A moment hierarchy for spins 1 on a ring of 12 with second-neighbour bonds

All 12 sites have spin s = 1. H = Σ J Sᵢ·Sⱼ over 24 bonds:
J = 2 on 1–3, 1–11, 2–4, 2–12, 3–5, 4–6, 5–7, 6–8, 7–9, 8–10, 9–11, 10–12
J = 1 on 1–2, 1–12, 2–3, 3–4, 4–5, 5–6, 6–7, 7–8, 8–9, 9–10, 10–11, 11–12
It has 531,441 states and 24 site symmetries. Enclose its ground-state energy E₀.

Bounds are rounded outwards (lower ones down, upper ones up). Gaps and percentages come from the printed bounds.

Luttinger–Tisza. The matrix J has det(x − J) = (x + 4)²(x + 3)²(x + 1)²(x − 2)(x − 6)(x² − 4x + 1)². Its lowest eigenvalue is −4 (2-fold), so J + μ ⪰ 0 for μ = 4. Then H + ½Σ μSᵢ² is a sum of squares, and E₀ ≥ −½Σ μ s(s+1) = −½(12×4×2) ≥ −48.000. With s² instead, unentangled states have ⟨H⟩ ≥ −24.000.

Or split H into solvable pieces and their symmetry images, and add up the minima. S(A) sums the spins on the sites A:
  0.75 S₁·S(3,11) ≥ −0.75×1×(2 + 1) = −2.25 [12 images]
  0.25 S(1,2,3)² ≥ 0 [12 images]
Pairs in several pieces get their full J: 2×0.5 = 1 on 1–2; 2×0.75 + 0.5 = 2 on 1–3 (and pairs equivalent by symmetry). Subtract the squares' s(s+1) terms, 9×2 = 18. So E₀ ≥ −12×2.25 − 18 = −45. Luttinger–Tisza's optimum would make 0.75 S₁·S(3,11) ≈ −3.00, below its minimum.

From above, couple spins of sizes a and b to c (a ⊗ b → c), step by step. In a coupled state Sᵢ acts as gᵢS(A) (projection theorem), with g = 1 at first. Joining A to B adds the energy K times the product S(A)·S(B), where K = Σ J gᵢgⱼ over the bonds between them:
  Align S(3,11) to 2: g = 1/2.
  Align S(4,12) to 2: g = 1/2.
  Align S(5,9) to 2: g = 1/2.
  Align S(6,10) to 2: g = 1/2.
  S₁ with S(3,11), 1 ⊗ 2 → 1: product (2 − 2 − 6)/2 = −3, K = 2×2×(1/2) = 2, energy −6; g scales by (2 − 3)/2 = −1/2 and 3/2.
  S(1,3,11) with S₇, 1 ⊗ 1 → 2: product (6 − 2 − 2)/2 = 1, K = 0, energy 0; g scales by 1/2 and 1/2.
  S(1,3,7,11) with S(5,9), 2 ⊗ 2 → 0: product (0 − 6 − 6)/2 = −6, K = 2×2×(3/8)×(1/2) + 2×2×(1/2)×(1/2) = 1.75, energy −10.5.
  S₂ with S(4,12), 1 ⊗ 2 → 1: product (2 − 2 − 6)/2 = −3, K = 2×2×(1/2) = 2, energy −6; g scales by (2 − 3)/2 = −1/2 and 3/2.
  S(6,10) with S₈, 2 ⊗ 1 → 1: product (2 − 6 − 2)/2 = −3, K = 2×2×(1/2) = 2, energy −6; g scales by (6 − 3)/2 = 3/2 and −1/2.
  S(2,4,12) with S(6,8,10), 1 ⊗ 1 → 0: product (0 − 2 − 2)/2 = −2, K = 2×2×(3/4)×(3/4) = 2.25, energy −4.5.
So E₀ ≤ −3×6 − 10.5 − 4.5 = −33, with S = 0.

Matrix-product states of spin 0 keeping 10, 30, 100 and 141 multiplets (2 s) certify E₀ ≤ −34.044, −34.723, −34.759 and −34.759. From below, minimize ⟨H⟩ over moments that obey ⟨O†O⟩ ≥ 0 for O in a growing span of operators, and two commutator conditions that any ground state meets. Quadratics are Sᵢ·Sⱼ, Sᵢ×Sⱼ and the symmetric traceless tensors SᵢᵃSⱼᵇ (also with i = j). Gaps are relative to the best trial energy, −34.759:
  the identity and the 12 spins, which is Luttinger–Tisza with the best μ (6 moments, <0.1 s): E₀ ≥ −48.000, gap 38%
  + quadratics on the 24 bonds (64 moments, <0.1 s): E₀ ≥ −35.626, gap 2.5%
  + quadratics on 48 pairs within distance 2 (121 moments, 0.1 s): E₀ ≥ −35.356, gap 1.7%
  + quadratics on all 66 pairs (126 moments, 0.2 s): E₀ ≥ −35.232, gap 1.4%
  + ⟨[H, Sᵢ·Sⱼ×Sₖ]⟩ = 0 (126 moments, 0.1 s): E₀ ≥ −35.223, gap 1.3%
  + ⟨[O†, [H, O]]⟩ ≥ 0 (126 moments, 0.4 s): E₀ ≥ −35.041, gap 0.81%
  + Sᵢ(Sⱼ·Sₖ) and Sᵢ·Sⱼ×Sₖ on connected sites (779 moments, 2 s): E₀ ≥ −34.838, gap 0.23%
So −2.9032 ≤ E₀/12 ≤ −2.8965. Entanglement gains at least −24 + 34.759 = 10.759, and the enclosure's width, 0.079, is 0.73% of that.

The quadratics gain 12.768 in reaching −35.232. That bound falls to −35.753 (4% of the gain lost) without Sᵢ·Sⱼ, falls to −40.538 (42% of the gain lost) without Sᵢ×Sⱼ and falls to −35.310 (under 1% of the gain lost) without the tensors.

Uncertified mean ⟨Sᵢ·Sⱼ⟩ in the last relaxation (trial state in brackets):
  distance 1: −0.060 (−0.052) on 12 pairs like 1–2, −1.422 (−1.422) on 12 pairs like 1–3
  distance 2: 0.085 (0.073) on 12 pairs like 1–4, 0.834 (0.840) on 12 pairs like 1–5
  distance 3: −0.032 (−0.026) on 12 pairs like 1–6, −0.811 (−0.824) on 6 pairs like 1–7
The pieces' gap of 29% arises as the trial state's unrounded correlations give 0.75 S₁·S(3,11) ≈ −2.13 against −2.25 and 0.25 S(1,2,3)² ≈ 0.74 against 0.

With ⟨H⟩ at most the trial energy, quadratics and commutators certify that in any ground state ⟨Sᵢ·Sⱼ⟩, averaged over the 12 pairs like 1–2, is in [−0.125, −0.022], out of [−2, 1]. Likewise S(S+1) ≤ 0.8, so the total spin is 0.